A wire network of seven cells at flux 1/5 per square

1 1 2 ·
3 3 4 5
6 7 7 5

Equal digits mark the unit squares of one cell, and thin wires follow the cells' outlines. With f = 1/5 flux quanta per square, bound the lowest eigenvalue λ of (−i d/ds − a)², where a is the vector potential along a wire and junctions are Kirchhoff. In a superconductor, λ sets the Little–Parks shift of Tc.

Bounds are rounded outwards (lower ones down, upper ones up). Percentages come from the printed bounds.

From the picture's lower left corner, the junctions are at A(2, 3), B(0, 2), C(2, 2), D(3, 2), E(0, 1), F(1, 1), G(2, 1), H(3, 1), I(1, 0), J(3, 0). A ring of length P whose flux is δ from an integer costs at least (2πδ/P)². Share out each wire's kinetic energy among rings:

cells enclosed | wires | P | flux | level | share | share×level ≥
1 | AB AC BC | 6 | 2/5 | 4π²/225 | 2/5 | 0.0701
2 | AC AD CD | 4 | 1/5 | π²/100 | 2/5 | 0.0394
3 | BC BE CG EF FG | 6 | 2/5 | 4π²/225 | 3/10 | 0.0526
4 | CD CG DH GH | 4 | 1/5 | π²/100 | 3/10 | 0.0296
5 | DH DJ HJ | 6 | 2/5 | 4π²/225 | 2/5 | 0.0701
6 | EF EI FI | 4 | 1/5 | π²/100 | 1/2 | 0.0493
7 | FG FI GH HJ IJ | 6 | 2/5 | 4π²/225 | 3/10 | 0.0526
2, 4 | AC AD CG DH GH | 6 | 2/5 | 4π²/225 | 1/5 | 0.0350
3, 6 | BC BE CG EI FG FI | 8 | 3/5 | π²/100 | 1/10 | 0.0098
6, 7 | EF EI FG GH HJ IJ | 8 | 3/5 | π²/100 | 1/10 | 0.0098
1, 2, 3, 4, 7 | AB AD BE DH EF FI HJ IJ | 12 | 8/5 | π²/225 | 1/10 | 0.0043
1, 2, 3, 6, 7 | AB AD BE CD CG EI GH HJ IJ | 14 | 8/5 | 4π²/1225 | 1/10 | 0.0032
3, 4, 5, 6, 7 | BC BE CD DJ EI IJ | 12 | 8/5 | π²/225 | 1/5 | 0.0087

No wire's shares may exceed 1 in all, and each wire collects share×level from every ring through it. The phase θ is for later.

wire | cells beside it | ℓ | θ = 2πf∫x dy | share used | cost per probability
AB | 1 | 3 | 0 | 3/5 | 0.0701 + 0.0043 + 0.0032 = 0.0776
AC | 1, 2 | 1 | −4π/5 | 1 | 0.0701 + 0.0394 + 0.0350 = 0.1445
AD | 2 | 2 | −6π/5 | 4/5 | 0.0394 + 0.0350 + 0.0043 + 0.0032 = 0.0819
BC | 1, 3 | 2 | 0 | 1 | 0.0701 + 0.0526 + 0.0098 + 0.0087 = 0.1412
BE | 3 | 1 | 0 | 4/5 | 0.0526 + 0.0098 + 0.0043 + 0.0032 + 0.0087 = 0.0786
CD | 2, 4 | 1 | 0 | 1 | 0.0394 + 0.0296 + 0.0032 + 0.0087 = 0.0809
CG | 3, 4 | 1 | −4π/5 | 1 | 0.0526 + 0.0296 + 0.0350 + 0.0098 + 0.0032 = 0.1302
DH | 4, 5 | 1 | −6π/5 | 1 | 0.0296 + 0.0701 + 0.0350 + 0.0043 = 0.1390
DJ | 5 | 4 | −16π/5 | 3/5 | 0.0701 + 0.0087 = 0.0788
EF | 3, 6 | 1 | 0 | 1 | 0.0526 + 0.0493 + 0.0098 + 0.0043 = 0.1160
EI | 6 | 2 | 0 | 1 | 0.0493 + 0.0098 + 0.0098 + 0.0032 + 0.0087 = 0.0808
FG | 3, 7 | 1 | 0 | 4/5 | 0.0526 + 0.0526 + 0.0098 + 0.0098 = 0.1248
FI | 6, 7 | 1 | −2π/5 | 1 | 0.0493 + 0.0526 + 0.0098 + 0.0043 = 0.1160
GH | 4, 7 | 1 | 0 | 1 | 0.0296 + 0.0526 + 0.0350 + 0.0098 + 0.0032 = 0.1302
HJ | 5, 7 | 1 | −6π/5 | 1 | 0.0701 + 0.0526 + 0.0098 + 0.0043 + 0.0032 = 0.1400
IJ | 7 | 2 | 0 | 4/5 | 0.0526 + 0.0098 + 0.0043 + 0.0032 + 0.0087 = 0.0786

The cheapest wire bounds the whole, so λ ≥ 0.0776, set by AB. From above, London's trial state has constant modulus. If its phase winds (1, 0, 0, 0, 0, 0, 1) times around the cells, its loop currents 2πj obey Kirchhoff's equations, with lengths as resistances and winding − flux as the source:

6j₁ − j₂ − 2j₃ = 1 − 2/5
−j₁ + 4j₂ − j₄ = −1/5
−2j₁ + 6j₃ − j₄ − j₆ − j₇ = −2/5
−j₂ − j₃ + 4j₄ − j₅ − j₇ = −1/5
−j₄ + 6j₅ − j₇ = −2/5
−j₃ + 4j₆ − j₇ = −1/5
−j₃ − j₄ − j₅ − j₆ + 6j₇ = 1 − 2/5

Thus j ≈ (0.0734, −0.0515, −0.0540, −0.0795, −0.0703, −0.0490, 0.0579), and Σj×(right side) ≈ 0.1645. Times 4π², over the total length 25, this gives λ ≤ 0.2598. The windings (0, 0, 1, 0, 1, 0, 0) give the next-lowest value, 0.2621.

Solving on each wire gives an exact count. The levels below k² number Σ⌊kℓ/π⌋ plus the negative pivots of the Hermitian matrix with diagonal Σ cot kℓ and off-diagonals −Σexp(iθ)/sin kℓ.

Here every kℓ is below π, so only the pivots count.

k | pivots, A to J | count
0.4483 | 3.11, 2.77, 5.09, 2.77, 2.94, 4.43, 3.68, 2.61, 0.633, 0.0032 | 0
0.4484 | 3.11, 2.77, 5.09, 2.77, 2.94, 4.43, 3.68, 2.61, 0.631, −0.0030 | 1

The count gives 0.200972 ≤ λ ≤ 0.201063. The rings reach 39% of that upper bound, and London's exceeds it by 29%.

The three methods at this and other fields:

flux f | rings' bound, best shares | λ | London's bound | windings
1/16 | 0.0349 | 0.0568 to 0.0569 | 0.0589 | (0, 0, 0, 0, 0, 0, 0)
1/8 | 0.0740 | 0.142 to 0.143 | 0.188 | (0, 0, 1, 0, 0, 0, 0)
3/16 | 0.0863 | 0.198 to 0.199 | 0.256 | (1, 0, 0, 0, 0, 0, 1)
1/5 | 0.0820 | 0.200972 to 0.201063 | 0.260 | (1, 0, 0, 0, 0, 0, 1)
1/4 | 0.122 | 0.232 to 0.233 | 0.292 | (1, 0, 0, 0, 1, 0, 1)
3/8 | 0.0811 | 0.172 to 0.173 | 0.218 | (1, 0, 1, 0, 1, 0, 1)
1/2 | 0.0808 | 0.166 to 0.167 | 0.264 | (1, 0, 1, 1, 1, 0, 1)